Weighted cluster bounds for the ionic t–V model on a two-dimensional net with hexagons and four sites per cell at n = 1/2

Spinless fermions move on an infinite two-dimensional lattice with sites A, B, C and D in each cell. Each cell's bonds, with the far end's cell offset in brackets, are of five types:
  α: A–C, C–A(1,0)
  β: B–C
  γ: B–D
  δ: A–C(0,1)
  ζ: D–A(1,1)
Coordination numbers are 4 for A and C, and 2 for B and D.

  H = Σ_bonds [−t T_ij + V q_i q_j] + Σ_sites ε q_i,

with T_ij = c†_i c_j + h.c. and q_i = n_i − ½. Here t = 1 and V = 3; ε = −0.25 on A and B; ε = 0.25 on C and D. There are n = 1/2 fermions per site, or 2 per cell, and e is the ground-state energy per site. How well do clusters of 2 to 14 sites bound e from below?

Bounds are rounded outwards (lower ones down, upper ones up), and levels are rounded down unless marked “about”. Unless stated otherwise, gaps and percentages come from the printed numbers.

Single bonds. Sharing each site's terms equally among its bonds writes H as a sum of two-site operators h.
  α, 2 per cell (1 = A, 2 = C): h = −T_12 + 3 q_1 q_2 − 0.0625 q_1 + 0.0625 q_2. With N = 0 to 2 fermions the lowest levels are 0.75, −0.75 − 0.0625√257 ≥ −1.7520 and 0.75.
  β, 1 per cell (1 = B, 2 = C): h = −T_12 + 3 q_1 q_2 − 0.125 q_1 + 0.0625 q_2. The levels are 25/32, −0.75 − (1/32)√1033 ≥ −1.7544 and 23/32.
  γ, 1 per cell (1 = B, 2 = D): h = −T_12 + 3 q_1 q_2 − 0.125 q_1 + 0.125 q_2. The levels are 0.75, −0.75 − 0.125√65 ≥ −1.7578 and 0.75.
  δ, 1 per cell (1 = A, 2 = C): the same h as α.
  ζ, 1 per cell (1 = D, 2 = A): h = −T_12 + 3 q_1 q_2 + 0.125 q_1 − 0.0625 q_2. The levels are 23/32, −0.75 − (1/32)√1033 ≥ −1.7544 and 25/32.
The minima add, so e ≥ [2 × (−1.752) − 1.7544 − 1.7578 − 1.752 − 1.7544]/4 ≥ −2.6307.

Upper bounds come from trial states. Uncorrelated sites, filled at random so as to minimize just the on-site terms, have energy −1.25. A Hartree–Fock state with about equal densities on equivalent sites gives e ≤ −1.46173. Separate strips holding 11/12 of the bonds, in matrix-product states of bond dimension 50, give e ≤ −1.44099. A gap is the distance from a lower bound to −1.46173, relative to the energy −1.25 + 1.46173 = 0.21173 gained over the uncorrelated sites.

Anderson's clusters. Averaging a ground state over the lattice's symmetries keeps its energy and gives equivalent terms equal means. So if a cluster operator h has the same total coefficient, for each type of term, as one cell of H − μ Σ q_i, then 4e = ⟨h⟩, which is at least the lowest level λ of h over all sectors of particle number. Each bound has its own best μ, and a cluster's means refer to a mixture of the lowest states of h with the right density. Several clusters (I, II, …) may share h, and then their λ add. In equal sharing, each of them counts once for every symmetric copy that it has per cell. The table gives the lower bound on e when each total is shared equally, and when the shares are optimized. Sites are named by position, so B10 is site B of cell (1,0).
row | sites | shape | bonds | largest sector | equal weights | optimized | gap | seconds
(a) | B00 C00 D00; D00 C01 A11; A00 B01 C01 | path; path; path | 1β 1γ; 1α 1ζ; 1β 1δ | 3 | −1.95446 | −1.91067 | 212% | <0.1
(b) | B00 C00 D00 A11; A00 B00 C00 C01 | path; path | 1β 1γ 1ζ; 1α 1β 1δ | 6 | −1.81051 | −1.78267 | 152% | <0.1
(c) | B00 C00 D00 A11; A00 A01 B01 C01 | path; star | 1β 1γ 1ζ; 1α 1β 1δ | 6 | −1.74749 | −1.68025 | 103% | <0.1
(d) | B00 D00 B01 C01 A11; A00 B00 C00 D00 C01 | path; path | 1α 1β 1γ 1ζ; 1α 1β 1γ 1δ | 10 | −1.75106 | −1.70384 | 114% | 0.1
(e) | A00 B00 C00 D00 A11; A00 B01 C01 D01 A12 | path; path | 1α 1β 1γ 1ζ; 1β 1γ 1δ 1ζ | 10 | −1.95315 | −1.95213 | 232% | 0.1
(f) | A00 B00 C00 D00 C01 A11 | 6-ring | 2α 1β 1γ 1δ 1ζ | 20 | −1.68261 | −1.68259 | 104% | <0.1
(g) | A00 A01 B01 C01 D01 A12 | tree | 1α 1β 1γ 1δ 1ζ | 20 | −1.66055 | −1.65869 | 93% | <0.1
(h) | A00 B00 C00 D00 B01 C01 A11 | 6-ring, one dangling site | 2α 2β 1γ 1δ 1ζ | 35 | −1.62160 | −1.59044 | 61% | 0.1
(i) | A00 A01 B01 C01 D01 A11 A12 | tree | 2α 1β 1γ 1δ 1ζ | 35 | −1.53435 | −1.53200 | 33% | <0.1
(j) | A00 B00 C00 D00 C01 A10 A11 C11 | three 6-rings | 4α 1β 1γ 2δ 1ζ | 70 | −1.60857 | −1.60831 | 69% | <0.1
(k) | A00 B00 C00 D00 A01 B01 C01 A11 | 6-ring, two dangling sites | 3α 2β 1γ 1δ 1ζ | 70 | −1.55367 | −1.50495 | 20% | 0.2
(l) | A00 B00 C00 D00 B01 C01 A10 A11 C11 | three 6-rings, one dangling site | 4α 2β 1γ 2δ 1ζ | 126 | −1.57139 | −1.54077 | 37% | 0.3
(m) | A00 B00 C00 D00 A01 B01 C01 D01 A11 | 6-ring, three dangling sites | 3α 2β 2γ 1δ 1ζ | 126 | −1.60408 | −1.50052 | 18% | 0.3
(n) | A00 B00 C00 D00 B01 C01 A10 A11 B11 C11 | three 6-rings, two dangling sites | 4α 3β 1γ 2δ 1ζ | 252 | −1.55150 | −1.53144 | 33% | 0.3
(o) | A00 A01 B01 C01 D01 C02 A11 A12 C12 C13 | three 6-rings, two dangling sites | 4α 1β 1γ 4δ 1ζ | 252 | −1.54063 | −1.47671 | 7.1% | 0.3
(p) | A00 B00 C00 D00 A01 B01 C01 D01 C02 A11 A12 C12 | four 6-rings | 5α 2β 2γ 3δ 2ζ | 924 | −1.56268 | −1.48483 | 11% | 2
(q) | D00 B01 C01 D01 A11 B11 C11 D11 A12 B12 C12 A22 | two 6-rings, two dangling sites | 4α 3β 2γ 1δ 3ζ | 924 | −1.53984 | −1.48767 | 12% | 0.6
(r) | A00 B00 C00 D00 A01 B01 C01 D01 C02 A10 A11 C11 A12 C12 | six 6-rings | 7α 2β 2γ 4δ 2ζ | 3432 | −1.54866 | −1.46984 | 3.8% | 20
(s) | A00 B00 C00 D00 A01 B01 C01 D01 C02 A11 C11 A12 C12 C13 | four 6-rings, two dangling sites | 6α 2β 2γ 4δ 2ζ | 3432 | −1.52774 | −1.46944 | 3.6% | 15
With equal weights (d), (e), (j), (k), (l), (m), (n), (o), (p), (q) and (r) each lose to some smaller cluster. Optimized, (k) with 8 sites beats every equal-weight row. At equal size, optimized (g) beats (f), (i) beats (h), (k) beats (j), (m) beats (l) and (s) beats (r) despite having fewer bonds.

Number the sites as listed, from 1. Row (a) has bonds β 12, γ 13 in I, α 23, ζ 13 in II and β 23, δ 13 in III. Its optimized weights, at μ = 0.61, round to
  h on I = −0.5 T_12 − T_13 + 1.53 q_1 q_2 + 3 q_1 q_3 − 0.93 q_1 − 0.23 q_2 − 0.23 q_3.
  h on II = −2 T_23 − T_13 + 6 q_2 q_3 + 3 q_1 q_3 − 1.23 q_3 − 0.74 q_2 − 0.13 q_1.
  h on III = −0.5 T_23 − T_13 + 1.47 q_2 q_3 + 3 q_1 q_3 + 0.37 q_1 + 0.07 q_2 + 0.61 q_3.
With 0, 1, 2, … fermions the lowest levels are about 1.83, −1.947, −1.938, 0.44 on I; 3.30, −3.802, −3.803, 1.20 on II; 0.59, −1.902, −1.894, 1.64 on III. The proved minima give e ≥ [−1.94666 − 3.80332 − 1.90202]/4 = −1.91300. A separate certificate, not shown, has less rounded coefficients, and its own minima over all particle numbers give −1.91067.

Row (c) has bonds β 12, γ 13, ζ 34 in I and α 24, β 34, δ 14 in II. Its optimized weights, at μ = −1.07, round to
  h on I = −T_13 − T_34 + 3 q_1 q_3 + 3 q_3 q_4 + 0.41 q_4 + 0.42 q_1 + 1.32 q_3.
  h on II = −2 T_24 − T_34 − T_14 + 6 q_2 q_4 + 3 q_3 q_4 + 3 q_1 q_4 + 0.27 q_1 + 0.14 q_2 + 0.4 q_3 + 1.32 q_4.
The levels are about 0.42, −2.403, −2.403, −2.399, 2.57 on I; 1.93, −4.317, −3.93, −4.323, 4.06 on II. The proved minima give e ≥ [−2.40268 − 4.32253]/4 ≥ −1.68131. A separate certificate with less rounded coefficients gives −1.68025.

Row (g) has bonds α 24, β 34, γ 35, δ 14, ζ 56. Its optimized weights, at μ = −1.36, round to
  h = −2 T_24 − T_34 − T_35 − T_14 − T_56 + 6 q_2 q_4 + 3 q_3 q_4 + 3 q_3 q_5 + 3 q_1 q_4 + 3 q_5 q_6 + 0.1 q_1 + 0.26 q_2 + 0.75 q_6 + 1.11 q_3 + 1.61 q_4 + 1.61 q_5.
The levels are about 1.78, −4.28, −6.636, −6.632, −6.634, −1.49, 7.22. The proved minimum gives e ≥ −6.63551/4 ≥ −1.65888. A separate certificate with less rounded coefficients gives −1.65869.

Row (m) has bonds α 13 57 79, β 23 67, γ 24 68, δ 17, ζ 49. In its certificate, at μ = −2.06, h is the sum over rows of the coefficient times the average of the operators.
operators | equal share | mean at equal shares (uncertified) | optimized coefficient, rounded
T_ij on α bonds, total −2:
  T_13 | 1/3 | 0.43 | −0.11
  T_57 | 1/3 | 0.37 | −1
  T_79 | 1/3 | 0.22 | −0.89
T_ij on β bonds, total −1:
  T_23 | 1/2 | 0.50 | −0.01
  T_67 | 1/2 | 0.17 | −0.99
T_ij on γ bonds, total −1:
  T_24 | 1/2 | 0.29 | −0.8
  T_68 | 1/2 | 0.78 | −0.2
q_i q_j on α bonds, total 6:
  q_1 q_3 | 1/3 | −0.19 | −0.23
  q_5 q_7 | 1/3 | −0.18 | 1.1
  q_7 q_9 | 1/3 | −0.14 | 5.13
q_i q_j on β bonds, total 3:
  q_2 q_3 | 1/2 | −0.20 | 0.23
  q_6 q_7 | 1/2 | −0.13 | 2.77
q_i q_j on γ bonds, total 3:
  q_2 q_4 | 1/2 | −0.15 | 3.12
  q_6 q_8 | 1/2 | −0.24 | −0.12
q_i on A, total 1.81:
  q_1 | 1/3 | 0.33 | 0.53
  q_5 | 1/3 | 0.33 | 0.32
  q_9 | 1/3 | 0.30 | 0.96
q_i on B, total 1.81:
  q_2 | 1/2 | 0.32 | 1.28
  q_6 | 1/2 | 0.28 | 0.53
q_i on C, total 2.31:
  q_3 | 1/2 | −0.33 | 0
  q_7 | 1/2 | −0.33 | 2.31
q_i on D, total 2.31:
  q_4 | 1/2 | −0.29 | 2.3
  q_8 | 1/2 | −0.29 | 0.01
The terms that leave no choice add −T_17 − T_49 + 3 q_1 q_7 + 3 q_4 q_9.
The levels are about 0.38, −4.52, −6.011, −6.006, −6.001, −6.002, −5.997, −5.988, −0.31, 8.62. The proved minimum gives e ≥ −6.01111/4 ≥ −1.50278. A separate certificate with less rounded coefficients gives −1.50052. Equal weights let ⟨T_68⟩ exceed ⟨T_24⟩ by 0.49, and the optimum brings both to about 0.50.

Reweighting (m) gains 0.10356, or 73% of its gap at equal weights. By the unrounded bounds of separate runs, reweighting only q_i q_j gives 50% of that gain, only T_ij gives 35% and only q_i gives 2%. Reweighting all but q_i q_j gives 63%, all but T_ij gives 60% and all but q_i gives 73%.

The gap 0.03879 of (m) splits among the terms of H by the difference of their uncertified means:
term | coefficient per site | mean in the bound | in the best trial state | part of the gap
T_ij on α bonds | −0.5 | 0.2636 | 0.1962 | 0.0337
T_ij on β bonds | −0.25 | 0.2926 | 0.2658 | 0.0067
T_ij on γ bonds | −0.25 | 0.4980 | 0.4702 | 0.0070
T_ij on δ bonds | −0.25 | 0.3207 | 0.1962 | 0.0311
T_ij on ζ bonds | −0.25 | 0.3669 | 0.2658 | 0.0253
q_i q_j on α bonds | 1.5 | −0.1990 | −0.2109 | −0.0179
q_i q_j on β bonds | 0.75 | −0.1874 | −0.2055 | −0.0136
q_i q_j on γ bonds | 0.75 | −0.2139 | −0.2306 | −0.0125
q_i q_j on δ bonds | 0.75 | −0.2079 | −0.2109 | −0.0023
q_i q_j on ζ bonds | 0.75 | −0.2046 | −0.2055 | −0.0007
q_i on A | −0.0625 | 0.3844 | 0.4486 | −0.0040
q_i on B | −0.0625 | 0.3392 | 0.4187 | −0.0050
q_i on C | 0.0625 | −0.3663 | −0.4486 | −0.0051
q_i on D | 0.0625 | −0.3573 | −0.4187 | −0.0038
These approximate parts add up to 0.0389.

Result: −1.46944 ≤ e ≤ −1.46173, a gap of 3.6%. The lower bound comes from row (s), by a separate certificate that is not shown.